A lower bound from overlapping impurity models for a C₁₂H₁₂ non-Kekulé diradical with one pentagon in the Hubbard model

The molecule is C₁₂H₁₂, with the SMILES [CH2]C([CH2])=CC=CC=C1C=CC=C1. Its 12 carbons, numbered in that order, have one π orbital each, and the 12 bonds are 1–2–3, 4–5–…–12, 2–4 and 8–12. The Hamiltonian is H = −t Σ hᵢⱼ + U Σ nᵢ↑nᵢ↓, where hᵢⱼ = Σσ (c†ᵢσ cⱼσ + h.c.) hops along a bond. Here t = 1 and U = 2, so energies are in units of t.

We bound E₀, the lowest energy of this finite lattice model with 12 π electrons, by writing H as small impurity models plus free electrons.

Bounds are rounded outwards (lower ones down, upper ones up). Gaps and their percentages come from the printed numbers.

The Hückel levels are −2.175, −1.914, −1.459, −0.909, −0.618, −0.274, 0, 0.535, 1.308, 1.618, 1.852 and 2.036, so 12 free electrons close a shell below a gap of 0.274. The best determinant found, with Sᶻ = 1, gives −8.901 and a Lanczos vector of spin 1 over 853,776 determinants gives E₀ ≤ −9.583. The difference, 0.682, serves as the correlation energy.

Let P be the spin-summed density matrix of free electrons at a temperature τ. For τ = 0.5, the best of seven tried for single atoms, the chemical potential is −0.04 and the occupations, each rounded from its full value, are 1.97, 1.95, 1.89, 1.70, 1.52, 1.23, 0.96, 0.48, 0.13, 0.07, 0.04 and 0.03. In P, atom i is tied to just one other orbital, its bath fᵢ ∝ Σ Pᵢⱼcⱼ over j ≠ i. Since 2n↑n↓ = (n − 1)² + (n − 1), we take from H, for each atom, the two-orbital piece (nᵢ − 1)² − vΣσ(c†ᵢσfᵢσ + h.c.) + a(nᵢ − 1) + b(Σσ f†ᵢσfᵢσ − 1), with fᵢ normalized. What remains has no interaction, and the lowest energies of all the parts add up to a lower bound, although the fᵢ overlap. A piece's lowest energy is taken over all electron numbers. Below, fᵢ is row i of 100P, rounded and without its smallest entries, for the first of the equivalent atoms; v, a and b are tuned; and the slack is the piece's mean in the symmetry-averaged trial state less its bound.

atoms | fᵢ ∝ | v | a | b | energy ≥ | slack
1, 3 | 56c₂ − 9c₅ | 0.2 | 0.37 | 0.09 | −0.1482 | 0.108
2 | 56c₁ + 56c₃ + 46c₄ − 7c₆ | 0.95 | 0.28 | 0.2 | −1.4657 | 0.072
4 | 58c₅ + 46c₂ − 10c₇ | 0.32 | 0.31 | 0.21 | −0.3137 | 0.111
5 | 58c₄ + 55c₆ − 9c₁ − 9c₃ − 8c₈ | 0.56 | 0.3 | 0.23 | −0.7274 | 0.065
6 | 57c₇ + 55c₅ − 8c₉ − 8c₁₂ − 7c₂ | 0.37 | 0.29 | 0.26 | −0.3933 | 0.103
7 | 57c₆ + 49c₈ − 10c₄ − 8c₁₀ − 8c₁₁ | 0.46 | 0.41 | 0.33 | −0.5482 | 0.069
8 | 49c₇ + 49c₉ + 49c₁₂ − 8c₅ − 8c₁₀ − 8c₁₁ | 0.51 | 0.32 | 0.45 | −0.6462 | 0.100
9, 12 | 57c₁₀ + 49c₈ − 10c₁₂ − 8c₆ − 8c₁₁ | 0.48 | 0.21 | 0.35 | −0.5858 | 0.073
10, 11 | 57c₉ + 55c₁₁ − 8c₇ − 8c₈ − 8c₁₂ | 0.49 | 0.25 | 0.43 | −0.6070 | 0.073

The 12 pieces add up to at least −6.7765. H's one-body matrix less theirs has eigenvalues e = −1.8490, −1.3389, −0.9833, −0.6097, −0.3746, −0.3717, −0.3702, −0.3700 (twice), −0.3660, −0.1485 and 0.1619, and the remainder is Σ e(n − 1) over those orbitals. With 12 electrons Σ e(n − 1) is at least −4.065, so E₀ ≥ −4.065 − 6.7765 = −10.8415. The 12 pieces' slacks add up to 1.028, which is 82% of the 1.2585 between this and the upper bound. The pieces take so much hopping that the gap at the Fermi level shrinks from 0.274 to almost nothing in the remainder.

With P unrounded, τ sets how far the baths reach. A piece can also be a bond with its baths (orthogonalized to it and each other), any one-body terms and tuned shares of U. Each bound is found and verified in about 0.5 s for atoms and 2.1 s for bonds, and gaps are shares of the correlation energy.

τ | neighbours' share of Σ Pᵢⱼ², i ≠ j | E₀ ≥ from 12 atoms | gap | E₀ ≥ from 12 bonds | gap
0.1 | 87% | −11.017 | 210% | −10.107 | 77%
0.2 | 91% | −10.915 | 195% | −10.137 | 81%
0.3 | 94% | −10.872 | 189% | −10.114 | 78%
0.5 | 97% | −10.848 | 185% | −10.063 | 70%
0.7 | 99% | −10.921 | 196% | −10.045 | 68%
1 | 99.5% | −11.060 | 217% | −10.077 | 72%
2 | >99.9% | −11.251 | 245% | −10.136 | 81%

At τ = 0.7, the 14 connected triples with their baths (up to six orbitals, 42 s) give E₀ ≥ −9.787, a gap of 30%. Without baths, the bounds and gaps are −14.253 (685%) for atoms, −12.923 (490%) for bonds, −11.325 (255%) for triples and −10.257 (99%) for connected sets of four. At best, −9.787 ≤ E₀ ≤ −9.583. At other U, the best of those temperatures give:

U | best determinant | E₀ ≤ | τ | E₀ ≥ from atoms | gap | τ | E₀ ≥ from bonds | gap
0.5 | −13.125 | −13.176 | 0.1 | −13.379 | 398% | 0.1 | −13.228 | 102%
1 | −11.612 | −11.788 | 0.1 | −12.387 | 340% | 0.1 | −11.989 | 114%
4 | −5.236 | −6.524 | 0.7 | −8.502 | 154% | 1 | −7.248 | 56%
8 | −2.718 | −3.724 | 2 | −5.457 | 172% | 2 | −4.274 | 55%